Bounds without integrals for a cosine potential between two walls

(a) A particle on 0 < θ < π, with ψ = 0 at both ends, has H = −d²/dθ² + V with V = −4 cos 2θ − 4 cos 4θ (ħ²/2m = 1). E₀ is its lowest energy. Enclose E₀ between the extremes of local energies.
(b) As in (a), with V = −6 cos 2θ − 4 cos 4θ.
(c) As in (a), with V = −10 cos 2θ − 4 cos 4θ.

Bounds are rounded outwards (lower ones down, upper ones up). Gaps and percentages come from the rounded numbers as printed.

(a) Writing ψ = f(θ) sin θ turns H into −∇² + V on f, where ∇²f = f″ + 2f′ cot θ, with weight sin²θ, and V gains the constant 1. With c = cos θ ∈ [−1, 1] and the constant 1 included, V = −32c⁴ + 24c² + 1.

The positive function φ = exp(−∫W dθ) has the local energy U = Hφ/φ = V + div W − W², where div W = W′ + 2W cot θ. Barta's inequality gives E₀ ≥ inf U. If φ has finite energy, its energy is an average of U, so E₀ ≤ sup U too.

With W = ac³ sin θ, U = a²c⁸ − a²c⁶ + (6a − 32)c⁴ + (24 − 3a)c² + 1, and inf U is largest near a = 2.67. For W = 3c³ sin θ,
  div W = 18c⁴ − 9c² and W² = 9c⁶ − 9c⁸
  U = 9c⁸ − 9c⁶ − 14c⁴ + 15c² + 1
  U − 1 = 9c⁸ − 9c⁶ − 14c⁴ + 15c² = c²(1 − c²)[(1 − c²)(9c² + 9) + 5] + c² ≥ 0
so E₀ ≥ 1.

The same form can make sup U small instead. For W = (7c³/2) sin θ,
  div W = 21c⁴ − 21c²/2 and W² = 49c⁶/4 − 49c⁸/4
  U = 49c⁸/4 − 49c⁶/4 − 11c⁴ + 27c²/2 + 1
  35/8 − U = −49c⁸/4 + 49c⁶/4 + 11c⁴ − 27c²/2 + 27/8 = (c² − 1/2)²[(1 − c²)(49c²/4 + 49/4) + 5/4] + 9c⁴/16 ≥ 0
so E₀ ≤ 35/8 < 4.38. Here φ is smooth and bounded.

With W = (bc³ + ac) sin θ, U = b²c⁸ + (2ab − b²)c⁶ + (a² − 2ab + 6b − 32)c⁴ + (−a² + 4a − 3b + 24)c² + 1 − a, and inf U is largest near a = −1.76 and b = 5.59. For W = (11c³/2 − 7c/4) sin θ,
  div W = 33c⁴ − 47c²/2 + 7/4 and W² = −121c⁸/4 + 99c⁶/2 − 357c⁴/16 + 49c²/16
  U = 121c⁸/4 − 99c⁶/2 + 373c⁴/16 − 41c²/16 + 11/4
  U − 131/50 = (121/4)(c⁴ − 9c²/11 + 1/20)² + (3/80)(c² − 7/6)² + 1/300 ≥ 0
so E₀ ≥ 131/50 = 2.62.

The same form can make sup U small instead. For W = (16c³/3 − 2c) sin θ,
  div W = 32c⁴ − 24c² + 2 and W² = −256c⁸/9 + 448c⁶/9 − 76c⁴/3 + 4c²
  U = 256c⁸/9 − 448c⁶/9 + 76c⁴/3 − 4c² + 3
  3 − U = −256c⁸/9 + 448c⁶/9 − 76c⁴/3 + 4c² = (256/9)c²(1 − c²)(c² − 3/8)² ≥ 0
so E₀ ≤ 3. Here φ is smooth and bounded.

So 2.62 ≤ E₀ ≤ 3.00, a gap of 3.5% of the zero-point energy (10.8). Numerically (uncertified) E₀ ≈ 2.812. On the same scale the lower bounds 1.00 and 2.62 miss it by 17% and 1.8%, and the upper bounds 4.38 and 3.00 by 15% and 1.7%.

(b) With c = cos θ ∈ [−1, 1] and the constant 1 included, V = −32c⁴ + 20c² + 3.

With W = ac³ sin θ, U = a²c⁸ − a²c⁶ + (6a − 32)c⁴ + (20 − 3a)c² + 3, and inf U is largest near a = 4.81. For W = (14c³/3) sin θ,
  div W = 28c⁴ − 14c² and W² = 196c⁶/9 − 196c⁸/9
  U = 196c⁸/9 − 196c⁶/9 − 4c⁴ + 6c² + 3
  U − 189/64 = 196c⁸/9 − 196c⁶/9 − 4c⁴ + 6c² + 3/64 = (c² − 3/4)²(196c⁴/9 + 98c²/9 + 1/12) ≥ 0
so E₀ ≥ 189/64 > 2.95.

The same form can make sup U small instead. For W = (22c³/5) sin θ,
  div W = 132c⁴/5 − 66c²/5 and W² = 484c⁶/25 − 484c⁸/25
  U = 484c⁸/25 − 484c⁶/25 − 28c⁴/5 + 34c²/5 + 3
  21/5 − U = (1 − c²)[(c² − 1/3)²(484c²/25 + 668/75) + 4(c² − 17/75)² + 82/16875] ≥ 0
so E₀ ≤ 21/5 = 4.2. Here φ is smooth and bounded.

So 2.95 ≤ E₀ ≤ 4.20, a gap of 9.3% of the zero-point energy (13.5). Numerically (uncertified) E₀ ≈ 3.475. On the same scale the lower bound misses it by 3.9%, and the upper by 5.4%.

(c) With c = cos θ ∈ [−1, 1] and the constant 1 included, V = −32c⁴ + 12c² + 7.

With W = ac sin θ, U = (a² − 32)c⁴ + (−a² + 4a + 12)c² + 7 − a, and inf U is largest near a = 5.00. For W = 5c sin θ,
  div W = 20c² − 5 and W² = 25c² − 25c⁴
  U = −7c⁴ + 7c² + 2
  U − 2 = 7c² − 7c⁴ = 7c²(1 − c²) ≥ 0
so E₀ ≥ 2.

The same form can make sup U small instead. For W = (16c/3) sin θ,
  div W = 64c²/3 − 16/3 and W² = 256c²/9 − 256c⁴/9
  U = −32c⁴/9 + 44c²/9 + 5/3
  241/72 − U = 32c⁴/9 − 44c²/9 + 121/72 = (32/9)(c² − 11/16)² ≥ 0
so E₀ ≤ 241/72 < 3.35. Here φ is smooth and bounded.

With W = (bc³ + ac) sin θ, U = b²c⁸ + (2ab − b²)c⁶ + (a² − 2ab + 6b − 32)c⁴ + (−a² + 4a − 3b + 12)c² + 7 − a, and inf U is largest near a = 4.18 and b = 1.30. For W = (6c³/5 + 21c/5) sin θ,
  div W = 36c⁴/5 + 66c²/5 − 21/5 and W² = −36c⁸/25 − 216c⁶/25 − 189c⁴/25 + 441c²/25
  U = 36c⁸/25 + 216c⁶/25 − 431c⁴/25 + 189c²/25 + 14/5
  U − 14/5 = 36c⁸/25 + 216c⁶/25 − 431c⁴/25 + 189c²/25 = (36/25)c⁴(c² − 3/4)² + (54/5)c²(c² − 361/432)² + 1579c²/86400 ≥ 0
so E₀ ≥ 14/5 = 2.8.

The same form can make sup U small instead. For W = (2c³/5 + 5c) sin θ,
  div W = 12c⁴/5 + 94c²/5 − 5 and W² = −4c⁸/25 − 96c⁶/25 − 21c⁴ + 25c²
  U = 4c⁸/25 + 96c⁶/25 − 43c⁴/5 + 29c²/5 + 2
  163/50 − U = (c² − 1/2)²[(1 − c²)(4c²/25 + 104/25) + 4/25] + (8/25)(c² − 3/4)² ≥ 0
so E₀ ≤ 163/50 = 3.26. Here φ is smooth and bounded.

So 2.80 ≤ E₀ ≤ 3.26, a gap of 2.7% of the zero-point energy (17.1). Numerically (uncertified) E₀ ≈ 3.112. On the same scale the lower bounds 2.00 and 2.80 miss it by 6.5% and 1.8%, and the upper bounds 3.35 and 3.26 by 1.4% and 0.87%.